Gap of an XYZ ferromagnet at its factorizing field on the star lattice 3.12.12

Spins ½ sit on the star lattice 3.12.12 (each site has 2 triangle bonds and 1 linking bond). H sums a term h over the bonds: P + (2/3)Q on triangle bonds and (1/2)P + (1/3)Q on linking bonds, where P projects on |↑↑⟩ − 2|↓↓⟩ and Q on the singlet. Bound the least nonzero level Δ in the limit of large tori.

All bounds are rounded outwards (lower ones down, upper ones up). The percentage width comes from the printed bounds.

In Pauli matrices, h = 5/12 − (11/30)XX′ + (1/30)YY′ + (1/12)ZZ′ − (3/20)(Z + Z′) on triangle bonds and h = 5/24 − (11/60)XX′ + (1/60)YY′ + (1/24)ZZ′ − (3/40)(Z + Z′) on linking bonds. The two uniform products of |↑⟩ ± (√2/2)|↓⟩ have zero energy, and overlap by 1/3 per site.

Upper bounds. Call one ground state's spin 0 and the orthogonal spin 1. Then h on triangle bonds gives 01 the energy 11/15 and 11 the energy 1/5, with amplitude 1/15 for 01 ↔ 10 and −√2/5 for 01 ↔ 11; h on linking bonds gives 01 the energy 11/30 and 11 the energy 1/10, with amplitude 1/30 for 01 ↔ 10 and −√2/10 for 01 ↔ 11. Waves of a few flips become orthogonal to both ground states on large tori. One flip spread evenly over all sites costs 2 × 4/5 + 1 × 2/5 = 2. The normalized uniform waves of one flip, two on triangle bonds and two on linking bonds have the matrix [[2,−2√2/5,−1/5], [−2√2/5,38/15,0], [−1/5,0,91/30]], whose lowest level gives Δ ≤ 1.63. The best one-flip Bloch wave found gives Δ ≤ 1.74. Bloch waves of all configurations within 1, 2, 3, 4, 5 moves of one flip (15, 41, 125, 389, 1281 per cell, 0.5 s) give 1.60, 0.938, 0.911, 0.907, 0.905, and 9.0% of the best one's weight is on single flips.

Lower bounds come from H² ≥ γH. In H², products of disjoint bonds are ≥ 0, and adjacent ones obey {h,h′} ≥ −c(h + h′), with c set by the worse parity sector of three spins:
linking then triangle, on ↓↑↑, ↑↓↑, ↑↑↓, ↓↓↓: h + h′ = [[11,−5,0,−12], [−5,15,−10,0], [0,−10,13,−6], [−12,0,−6,36]]/30, {h,h′} = [[30,−40,61,−102], [−40,50,−40,60], [61,−40,30,−102], [−102,60,−102,288]]/450, c = 0.1832 ≤ 0.184
triangle then triangle, on ↓↑↑, ↑↓↑, ↑↑↓, ↓↓↓: h + h′ = [[8,−5,0,−6], [−5,10,−5,0], [0,−5,8,−6], [−6,0,−6,24]]/15, {h,h′} = [[30,−40,61,−102], [−40,50,−40,60], [61,−40,30,−102], [−102,60,−102,288]]/225, c = 31/120
Also (2/3)h ≤ h² ≤ h on triangle bonds and (1/3)h ≤ h² ≤ (1/2)h on linking bonds. So the weakest bonds, the linking ones, are left with γ = 1/3 − 4 × 0.184 ≈ −0.40, which proves nothing.

Knabe's argument squares the star of bonds at each site, which counts each adjacent pair once and each h² twice. The star of 3 has gap ≥ 0.341. Then the weakest bonds, the triangle ones, are left with γ = 0.341 + 0.341 − 1 ≈ −0.32, which proves nothing.
The triangles of bonds have gap 6/5. Square each instead, correct the count of h², and pay c for the adjacent pairs left over. Then the weakest bonds, the linking ones, are left with γ = 1/3 − 4 × 0.184 ≈ −0.40, which proves nothing.

A semidefinite program instead splits H² − γH, sharing out its nearby products and each P and Q among clusters so that every cluster's operator is ≥ 0:
clusters added | shapes so far | unknown weights | Δ ≥ | seconds
three connected sites | 2 | 6 | 0.137 | 0.02
a site with its neighbours and all their mutual bonds | 3 | 16 | 0.248 | 0.03
all connected sets of 4 | 5 | 28 | 0.249 | 0.06
all connected sets of 5 | 8 | 69 | 0.273 | 0.1
Without the products of disjoint bonds, the last row would give 0.248.

So 0.273 ≤ Δ ≤ 0.905, a width of 70% of the upper bound.